Anisotropic Rabi model: lowest level of a sector

A doublet (σz = ±1, σ₊ = σ₋† = |↑⟩⟨↓|) couples to an untruncated oscillator a. In units of a's quantum,
H = a†a + 0.1σz + 0.2(aσ₊ + a†σ₋) + 1.5(a†σ₊ + aσ₋).
Enclose the lowest energy E among the states that H connects to |0,↑⟩ (no quanta).

Bounds are rounded outwards (lower ones down, upper ones up). Gaps, misses and percentage errors come from the printed numbers.

aσ₋ annihilates |0,↑⟩, and a†σ₋ and a†σ₊ alternately generate |0,↑⟩, |1,↓⟩, |2,↑⟩, |3,↓⟩, |4,↑⟩, …. In this chain d(n) = ⟨n|H|n⟩ and β(n) = ⟨n−1|H|n⟩², counting sites from 0.
|2j,↑⟩: d(2j) = 2j + 0.1, β(2j) = 2.25(2j).
|2j+1,↓⟩: d(2j+1) = (2j+1) − 0.1 = 2j + 0.9, β(2j+1) = 0.04(2j+1).
Thus d = 0.1, 0.9, 2.1, 2.9, 4.1, 4.9, 6.1, 6.9, … and β = 0, 0.04, 4.5, 0.12, 9, 0.2, 13.5, 0.28, ….

For any weight q > 0, a link can lower the energy by at most qψ(n)² + (β/q)ψ(n−1)², by a completed square. So H ≥ diag R, with R(n) = d(n) − q(n) − β(n+1)/q(n+1) and q(0) = 0. The weights q(2j) = 2j and q(2j+1) = 0.032(2j+1) give
R(2j) = 2j + 0.1 − 2j − 1.25 = −1.15,
R(2j+1) = 2j + 0.9 − 0.032(2j+1) − 2.25 = 1.936j − 1.382.
So R = −1.15, −1.382, −1.15, 0.554, −1.15, … and E ≥ R(1) = −1.382.

Now keep sites 0 to 5 exact. For the tail, q(2j) = 0.9(2j) and q(2j+1) = 0.32(2j+1) give
R(2j) = 2j + 0.1 − 0.9(2j) − 0.125 = 0.2j − 0.025,
R(2j+1) = 2j + 0.9 − 0.32(2j+1) − 2.5 = 1.36j − 1.92.
Beyond site 5, R(n) ≥ R(6) = 0.575 ≥ x = −0.76, so there the pivots of H − x, eliminated inwards by p(n) = d(n) − x − β(n+1)/p(n+1), are at least q(n). From q(6) = 5.4, rounding down:
p(5): 5.66 − 13.5/5.4 → 3.16
p(4): 4.86 − 0.2/3.16 → 4.796
p(3): 3.66 − 9/4.796 → 1.783
p(2): 2.86 − 0.12/1.783 → 2.792
p(1): 1.66 − 4.5/2.792 → 0.048
p(0): 0.86 − 0.04/0.048 → 0.026
All are positive, so E ≥ −0.76. The state ψ = (5, −20, 15, −3, 2) has Σψ² = 663 and Σdψ² = 2.5 + 360 + 472.5 + 26.1 + 16.4 = 877.5, and the links subtract 2(100√0.04 + 300√4.5 + 45√0.12 + 6√9) ≥ 1379.96, so ⟨H⟩ ≤ (877.5 − 1379.96)/663 ≤ −0.757.

The coupling lowers the level by S = d(0) − E ≈ 0.859. Each row is a separate certificate, whose pivots keep more digits than the worked ones.
last site kept | lower (pivots) | upper (chain cut there) | gap/S | time
1 | −1.63 | 0.06 | 2.0 | 3 ms
2 | −0.780 | −0.735 | 0.052 | 3 ms
3 | −0.772 | −0.746 | 0.030 | 3 ms
5 | −0.75871 | −0.75855 | 1.9e-4 | 3 ms
6 | −0.7586572 | −0.7586543 | 3.4e-6 | 2 ms
8 | −0.7586554514 | −0.7586554457 | 6.6e-9 | 3 ms

The bound −1.382 misses by 73% of S, of which 18% is ⟨R⟩ − R(1) and 82% the dropped squares. Uncertified, ⟨a†a⟩ ≈ 1.36 and ⟨σz⟩ ≈ −0.230.

Second-order perturbation theory about site 0 gives 0.1 − 0.04/0.8 ≈ 0.050, which is too high by 94% of S. Fourth order adds (0.04/0.8²)(0.04/0.8 − 4.5/2) ≈ −0.138, and the sum, −0.088, is too high by 78% of S. Without the even links (rotating-wave approximation) the lowest level is in the pair |0,↑⟩, |1,↓⟩, at 0.5 − √(0.4² + 0.04) ≈ 0.0528, which is too high by 94% of S.

With the couplings scaled by λ, new round weights, and the miss and S taken from each row's upper bound:
λ | bound from the least R | E | its miss/S
0.25 | 0.09500 | [0.09623, 0.09624] | 33%
0.5 | 0.06000 | [0.06422, 0.06423] | 12%
1.5 | −4.75 | [−1.86, −1.85] | 149%
2 | −8.12 | [−3.12, −3.11] | 156%
3 | −19.37 | [−6.70, −6.69] | 187%